4 particles with the Coulomb repulsion 1/r in a periodic 3D cell

4 identical classical particles lie in a periodic cell of volume 4, which is the primitive cell of an fcc lattice. They and their images interact by v(r) = 1/r, in a uniform neutralizing background. Enclose e₀, the least value of the energy per particle e.

Bounds, including the one on the difference from the infinite crystal, are rounded outwards (lower ones down, upper ones up). Gaps come from the printed bounds.

The edges are 1.782, 1.782, 1.782, and the wave exp(2πik·x) with indices (n₁ n₂ n₃) has k² = q/6.35, where q = 3n₁² + 3n₂² + 3n₃² − 2n₁n₂ − 2n₁n₃ − 2n₂n₃. Take Ewald's split v = s + w with s = erfc(√π r)/r, and let a hat denote the Fourier transform. Then e = b + ½ Σ s(r) + ½ Σ m ŵ(k). The first sum is over a particle's partners and images, averaged over particles, and the second over k ≠ 0, with m = |Σ exp(2πik·x)|²/16. The constant is b = [−ŝ(0) − w(0)]/2 = −1.5. Both sums are nonnegative, and a particle's own images give 2.68×10⁻⁵, so e₀ ≥ −1.5000.

A Bravais lattice fits if its reciprocal basis has integer indices with determinant ±4. The best found are:
basis | q | first three r (partners) | ½ Σ s | ½ Σ m ŵ | e, at most
(1 −1 0) (1 0 −1) (2 1 1) | 8, 8, 8 | 1.091 (8), 1.26 (6), 1.782 (12) | 0.0266737331 | 0.0290955154 | −1.444230751
(1 0 1) (1 2 1) (0 1 2) | 4, 8, 11 | 0.891 (2), 0.996 (4), 1.336 (4) | 0.0553 | 0.0788 | −1.3659
(1 0 1) (1 2 1) (1 0 −1) | 4, 8, 8 | 0.891 (4), 1.26 (6), 1.543 (8) | 0.06143 | 0.08142 | −1.3571
(1 0 0) (1 2 0) (1 0 2) | 3, 11, 11 | 0.891 (6), 1.543 (12), 1.782 (12) | 0.0865 | 0.1570 | −1.256
None of 304 numerical descents beats the first.

Following Delsarte and Yudin, move a function g(x) = Σ g_k cos(2πk·x)/4 from the first sum to the second. Both stay nonnegative if g lies below s summed over images and g_k ≥ −ŵ(k), and the bound rises by [g₀ − g(0)]/2. Linear programs find g, and Taylor bounds on boxes prove the inequality. Gaps are relative to the 0.0558 between b and the upper bound. Unused waves have g_k = 0, so their ½ Σ m ŵ is dropped, which is listed for the best trial on the same scale. The relaxed (dual) optimum can give an unused wave an impossible m ≤ −0.002, and the first with k² < 5.5 is named.
q up to | waves | lower bound | gap | dropped | violated | seconds
4 | 14 | −1.4734 | 52% | 52% | – | 0.06
12 | 58 | −1.444377 | 0.26% | 0.26% | – | 0.07 (second of two passes)
20 | 112 | −1.44423789 | 0.013% | under 0.1% | – | 0.06 (second of two passes)
27 | 168 | −1.444230845 | 0.00017% | under 0.1% | – | 0.07 (second of two passes)
So −1.444230845 ≤ e₀ ≤ −1.444230751. The smallest gaps also reflect the solver's tolerance, which tightens from row to row.

Some waves of the best certificate, with m averaged over those related by symmetry (uncertified; 0 means zero within the solvers' tolerance):
indices | number | q | k | ŵ | ŵ + g_k | m, relaxed | m, trial
(1 1 1) | 8 | 3 | 0.687 | 0.153 | 0.0578 | 0 | 0
(1 1 0) | 6 | 4 | 0.794 | 0.0698 | 0.00042 | 0 | 0
(2 1 1) | 12 | 8 | 1.122 | 0.00483 | 0 | 1 | 1
(2 2 1) | 24 | 11 | 1.316 | 0.000795 | 0.00010 | 0 | 0
(2 2 2) | 8 | 12 | 1.375 | 0.000445 | 0.00027 | 0 | 0
(2 2 0) | 6 | 16 | 1.587 | 4.61×10⁻⁵ | 0 | 1 | 1
(3 2 2) | 24 | 19 | 1.730 | 8.79×10⁻⁶ | 0.00010 | 0 | 0
(3 2 1) | 24 | 20 | 1.775 | 5.09×10⁻⁶ | 9.8×10⁻⁵ | 0 | 0
(3 3 2) | 24 | 24 | 1.944 | 5.87×10⁻⁷ | 0 | 1 | 1

The infinite bcc crystal has e = −1.4442307515. The trial matches that, and nothing in this cell is more than 9.4×10⁻⁸ lower.